Saturation field of competing exchange on the prismatic pentagonal lattice, J = (−2, 1, 1)

Spins 1/2 sit on the infinite prismatic pentagonal lattice (the dual of the tiling 3³.4²). Its 2D cell has three sites (A, B1, B2), and B2(−1,0) is B2 shifted by (−1,0) cells. Each cell's five bonds form three symmetry classes:
class 1, J₁ = −2: B1–B2, B1–B2(−1,0) (making chains)
class 2, J₂ = 1: A–B1, A–B2(0,−1) (making three-site paths)
class 3, J₃ = 1: A–A(1,0) (making chains)
H = Σ J Sᵢ·Sⱼ − h Σ Sᶻᵢ counts each bond once, with ħ = 1. Bound h*, the least h at which the fully polarized state is a ground state.

Bounds are rounded outwards (lower ones down, upper ones up). Gaps come from the printed bounds.

Let p₁, p₂, p₃ average the singlet projector Π = 1/4 − S·S by class, and n average ν = 1/2 − Sᶻ. A cell's energy exceeds the polarized state's by 4p₁ − 2p₂ − p₃ + 3hn. Since 0 ≤ Πᵢⱼ ≤ νᵢ + νⱼ, and the antiferromagnetic couplings sum to 4 at A and 1 at B1, h* ≤ 4.

Give a magnon, or one flipped spin, the amplitudes u = 9, −1, −1 on A, B1, B2, changing sign with each step along the first axis. A bond's Π is then (Δu)²/2, and by class Σ(Δu)² is 4, 2 × 10² = 200 and 324. So h* ≥ (−2 × 4 + 200 + 324)/(2 × 83) = 258/83 > 3.108.

A search for compact bound states of two, three or four magnons found none that beats one magnon.

Spread the coefficients of 4p₁ − 2p₂ − p₃ + 3hn over a cluster to make an operator W, perhaps with added terms whose weights cancel over equivalent places. If W ≥ 0, then summing its symmetry copies shows that no state lies below the polarized one, so h* ≤ h. Here are four of 36 clusters tried with tuned weights, each the best trade-off of bound and simplicity in its size range, except III, picked as a weaker contrast:
I, B1 with two of its three neighbours and two further sites: B1, B2, B2(−1,0), A(0,1), A(−1,1)
II, a class-3 bond with four of its six neighbours and two further sites: A, A(1,0), B1, B1(1,0), B2(0,−1), B2(1,−1), B2, B1(1,−1)
III, A with its four neighbours and four further sites: A, B1, B2(0,−1), A(1,0), A(−1,0), B2, B1(0,−1), B2(−1,0), B1(1,−1)
IV, a class-3 bond with four of its six neighbours and six further sites: A, A(1,0), B1, B1(1,0), B2(0,−1), B2(1,−1), B2, B1(1,−1), B1(0,−1), B2(1,0), B2(−1,0), B1(2,−1)
The table has the best h at which a search by Newton's method certified each, to 0.001, with the number of free weights in brackets.
cluster | sites | equal weights | tuned weights | added pair terms | added three-site terms | gap relative to 3.108 | seconds
I | 5 | 3.191 | 3.115 (1) | none free | none free | 0.23% | 0.5
II | 8 | 3.191 | 3.115 (1) | none free | none free | 0.23% | 3
III | 9 | 5.453 | 3.187 (2) | 3.115 (4) | 3.115 (8) | 0.23% | 3
IV | 12 | 3.298 | 3.115 (3) | 3.109 (13) | not run | 0.032% | 9

At h = 3.12, number the sites of I from 1 to 5 and share out these weights evenly:
Π, class 1, total 4: 4 over 1–2, 1–3
Π, class 2, total −2: −2 over 2–4, 3–5
Π, class 3, total −1: −1 over 4–5
ν, A sites, total 3.12: 3.12 over 4, 5
ν, B sites, total 6.24: −1.5 over 1; 7.74 over 2, 3
With 1 to 5 flipped spins, W's lowest levels are 0.0028, 0.057, 1.9, 5.6, 9.4. Interval Cholesky factorization proves W ≥ 0.0027 outside the polarized state, where it vanishes, so h* ≤ 3.12. The table's 3.115 comes from a separate certificate at that h, with the weights tuned to seven decimals.

The best upper bound is the table's entry for IV with added pair terms, whose certificate isn't printed. So 3.108 ≤ h* ≤ 3.109. The two sides are only 0.001 apart.